Exactly solvable pieces for the SU(4) Heisenberg model on a 1/4-depleted body-centred cubic lattice, J = (1, 1/3)

SU(4) spins, each with four colours, sit on an infinite body-centred cubic lattice with 1/4 of its sites removed. Its 3D cell has six sites (A1, A2, B1, B2, C1, C2), and B1(−1,0,0) is B1 shifted by (−1,0,0) cells. Each cell's 16 bonds form two symmetry classes:
class 1, J₁ = 1: A1–B1, A1–B1(−1,0,0), A1–B2, A1–B2(0,−1,0), A2–B1, A2–B1(−1,0,0), A2–B2, A2–B2(0,−1,0) (making sheets)
class 2, J₂ = 1/3: A1–C1(0,0,1), A1–C1(1,0,1), A1–C2, A1–C2(0,1,0), A2–C1, A2–C1(0,−1,0), A2–C2(0,0,−1), A2–C2(−1,0,−1) (making sheets)
H = Σ J Pᵢⱼ counts each bond once, and Pᵢⱼ swaps two sites' colours. Bound the ground-state energy per site, e.

Decimal bounds are rounded outwards (lower ones down, upper ones up). Gaps and percentages come from the printed numbers.

Let pₖ be the mean of ⟨P⟩ over class k. The classes have 4/3 and 4/3 bonds per site, so e = (4/3)p₁ + (4/9)p₂. An operator inequality on a small piece, averaged over its symmetry copies, constrains p₁ and p₂ in any state. Minimizing e under such constraints gives a lower bound. A piece's sites are numbered as listed. The sum C of all swaps within a set equals Σ (column − row) over the boxes of its Young diagram, which has at most four rows, and subsets' diagrams combine by the Littlewood–Richardson rule. Diagrams are given by row lengths, in the order of the C terms.

Single bonds allow −1 ≤ p₁, p₂ ≤ 1, so e ≥ −16/9, with the optimum p = (−1, −1).

Stars.
(a) On the four-arm star {A1, B1, B2, B1(−1,0,0), B2(0,−1,0)}, P₁₂+P₁₃+P₁₄+P₁₅ = C(1…5) − C(2…5) has minimum −3, at [2,1³] [2,1,1] (C = −5, −2), and next −2, for example at [2,2,1] [2,2] (C = −2, 0). Its four bonds of class 1 give 4p₁ ≥ −3, which the last optimum's −4 violates.
(b) On the eight-arm star {A1, B1, B2, C2, B1(−1,0,0), B2(0,−1,0), C1(0,0,1), C2(0,1,0), C1(1,0,1)}, P₁₂+P₁₃+P₁₄+P₁₅+P₁₆+P₁₇+P₁₈+P₁₉ = C(1…9) − C(2…9) has minimum −3, at [3,3,2,1] [3,3,2] (C = −3, 0), [4,2,2,1] [4,2,2] (C = −1, 2), [4,3,1,1] [4,3,1] (C = 1, 4) and others, and next −2. Its bonds 1–2, 1–3, 1–5, 1–6 (class 1) and 1–4, 1–7, 1–8, 1–9 (class 2) give 4p₁ + 4p₂ ≥ −3, which the last optimum's −8 violates.
By (a) and (b), e = (2/9)(4p₁) + (1/9)(4p₁ + 4p₂) ≥ −2/3 − 1/3 = −1, now at p = (−3/4, 0).

Complete multipartite pieces.
(c) On the complete bipartite graph of 2 + 4 sites {A1, A2, B1, B2, B1(−1,0,0), B2(0,−1,0)}, P₁₃+P₁₄+P₁₅+P₁₆+P₂₃+P₂₄+P₂₅+P₂₆ = C(1…6) − C(3…6) − C(1,2) has minimum −4, at [2,2,1,1] [2,2] [1,1] (C = −5, 0, −1), [3,1³] [3,1] [1,1] (C = −3, 2, −1), [2,2,1,1] [2,1,1] [2] (C = −5, −2, 1) and others, and next −3. Its eight bonds of class 1 give 8p₁ ≥ −4, which the last optimum's −6 violates.
By (b) and (c), e = (1/9)(4p₁ + 4p₂) + (1/9)(8p₁) ≥ −1/3 − 4/9 = −7/9, now at p = (−1/2, −1/4).

Trial states give upper bounds.
A group of n sites, antisymmetrized in n colours, has P = −1 inside. Between groups of n and m sites with s colours in common, ⟨P⟩ = s/(nm).
Colour {A1, A2, B2, B1(−1,0,0)} with 1,2,3,4, {C1} with 1 and {C2} with 1, and repeat in every cell. Then p₁ = (4 × (−1) + 4 × 1/4)/8 = −3/8 and p₂ = 1/4, so e ≤ −7/18 < −0.3888.
Random colours have e = 4/9, and the trial state gains 5/6 on that.

Each row keeps the pieces above it, except in the last column. Gaps run from the exact fractions above to the −7/18 of the trial state, relative to that gain.
pieces added | inequalities kept for these pieces (the strongest for each left side) | e ≥ | gap | e ≥ from these and single bonds
single bonds | 4 | −1.7778 | 167% | −1.7778
stars | 7 | −1.0000 | 73% | −1.0000
complete multipartite pieces | 3 | −0.7778 | 47% | −1.1112
The last column also rests on:
  for complete multipartite pieces, e = (4/9)p₂ + (1/6)(8p₁) ≥ −4/9 − 2/3 = −10/9
Of the inequalities kept in all rows together, seven aren't printed above, as no bound in the table needs them.

So −0.7778 ≤ e ≤ −0.3888. The trial state leaves slack 5/2 in (b) and 1 in (c). Multiplied by 1/9 and 1/9, that is 71% and 29% of the gap of 7/18. With e ≤ −7/18, the inequalities above force −0.500 ≤ p₁ ≤ −0.062; −0.688 ≤ p₂ ≤ 0.625. Separable pairs have p₁ ≥ 0, so there are entangled bonds in class 1.

Varying J₂ alone also uses:
  4p₂ ≥ −3, from equal weights on the four-arm star {A1, C2, C1(0,0,1), C2(0,1,0), C1(1,0,1)}
The bound is then a broken line:
J₂ | optimal p | e ≥
0 to 1 | (−1/2, −1/4) | −2/3 − (1/3)J₂
1 to 2 | (0, −3/4) | −J₂